Bottom of the lowest band, from local energies, in a hexagonal lattice with plane group p6

A particle in the infinite continuum has H = −∇² + V, where

V = −2.5 C₁ − 3 C₂
C₁ = cos 2x + cos 2y + cos(2x − 2y)
C₂ = cos(3x − 2y) + cos(2x + y) + cos(x − 3y)

The coordinates are the phases bᵢ·r of the cell's reciprocal basis, so ∇² = ∂x² + ∂x∂y + ∂y², with energies in units of ħ²b₁²/2m. Reciprocal vectors G = (h, j) have integer entries, and |G|² = h² + hj + j². Bound the least energy E₀, which is measured from V's mean.

Bounds are rounded outwards (lower ones down, upper ones up). Percentages come from the printed numbers.

Term by term, V ≥ v = −(2.5×3 + 3×3) = −16.5. To improve on E₀ ≥ −16.5, write H = (∇ + ∇S)†·(∇ + ∇S) + ε, with S real and periodic. Here ε = V + ∇²S − |∇S|² is the local energy of exp(−S). The first term is nonnegative and annihilates exp(−S), so min ε ≤ E₀ ≤ max ε (Barta).

Build S from C₁ and C₂. Each symmetrized wave C below has −∇²C = tC, so its coefficient in ∇Cᵢ·∇Cⱼ is that in CᵢCⱼ times (tᵢ + tⱼ − t)/2.

wave | t | size at most
C₁ | 4 | 3
C₂ | 7 | 3
C₃ = cos x + cos y + cos(x − y) | 1 | 3
C₄ = cos(2x − y) + cos(x − 2y) + cos(x + y) | 3 | 3
C₅ = cos 3x + cos 3y + cos(3x − 3y) | 9 | 3
C₆ = cos(4x − 2y) + cos(2x − 4y) + cos(2x + 2y) | 12 | 3
C₇ = cos(4x − y) + cos(3x − 4y) + cos(x + 3y) | 13 | 3
C₈ = cos 4x + cos 4y + cos(4x − 4y) | 16 | 3
C₉ = cos(5x − 2y) + cos(3x − 5y) + cos(2x + 3y) | 19 | 3
C₁₀ = cos(5x − y) + cos(4x − 5y) + cos(x + 4y) | 21 | 3
C₁₁ = cos(5x − 4y) + cos(4x + y) + cos(x − 5y) | 21 | 3
C₁₂ = cos(6x − 4y) + cos(4x + 2y) + cos(2x − 6y) | 28 | 3

C₁² = 3/2 + C₁ + C₆ + (1/2) C₈, so |∇C₁|² = 6 + 2 C₁ − 2 C₆ − 2 C₈
C₁C₂ = (1/2) C₃ + (1/2) C₄ + (1/2) C₅ + (1/2) C₇ + (1/2) C₉ + (1/2) C₁₁, so ∇C₁·∇C₂ = (5/2) C₃ + 2 C₄ + (1/2) C₅ − (1/2) C₇ − 2 C₉ − (5/2) C₁₁
C₂² = 3/2 + C₂ + C₁₀ + (1/2) C₁₂, so |∇C₂|² = 21/2 + (7/2) C₂ − (7/2) C₁₀ − (7/2) C₁₂

For S = s₁C₁ + s₂C₂, ε has mean −6 s₁² − 10.5 s₂², and its terms include C₁ times −2.5 − 4 s₁ − 2 s₁² and C₂ times −3 − 7 s₂ − 3.5 s₂².

The coefficients −0.625 and −3/7 would make ∇²S cancel V. Tuned for a term-by-term estimate, S = −0.25 C₂ gives
ε = −0.65625 − 2.5 C₁ − 1.46875 C₂ + 0.21875 C₁₀ + 0.21875 C₁₂.
The waves add up to at most 13.219 in size, so E₀ ≥ −13.88.

Tuned for the true minimum, S = −0.52 C₁ − 0.12 C₂ gives
ε = −1.7736 − 0.9608 C₁ − 2.2104 C₂ − 0.312 C₃ − 0.2496 C₄ − 0.0624 C₅ + 0.5408 C₆ + 0.0624 C₇ + 0.5408 C₈ + 0.2496 C₉ + 0.0504 C₁₀ + 0.312 C₁₁ + 0.0504 C₁₂.
Subdivision proves −8.43 ≤ ε ≤ 3.9 everywhere.

Since min ε is concave in S, it can be maximized numerically, and then proved by subdivision. The listed waves join S in order of their terms' sizes in the last ε above. The shortfall is measured from the upper end of −7.6744 ≤ E₀ ≤ −7.6743, which Ritz's method and a Schur complement give in 453 fully symmetric functions (the ground state is positive, so it has that symmetry).

waves in S | rounded coefficients of C₁, C₂ | E₀ ≥ | relative shortfall | time
C₁ and C₂ | −0.52, −0.12 | −8.425 | 9.8% | 27 ms
+ C₆, C₈ | −0.60, −0.25 | −7.879 | 2.7% | 0.1 s
+ C₃, C₄, C₁₁ | −0.17, −0.080 | −7.725 | 0.66% | 0.3 s

Add one wave to C₁ and C₂ and optimize again, for six of the ten others. C₃ with a rounded coefficient of −1.0 gives E₀ ≥ −8.176 (removing 33% of the shortfall), C₄ with −0.39 gives −8.314 (15%), C₆ with 0.091 gives −8.116 (41%), C₈ with 0.056 gives −7.956 (62%), C₉ with 0.034 gives −7.976 (60%) and C₁₁ with 0.026 gives −7.981 (59%).

Second-order perturbation theory gives −2.5²×(3/2)/4 − 3²×(3/2)/7 ≈ −4.272, which is provably too high, by about 44% of |E₀|.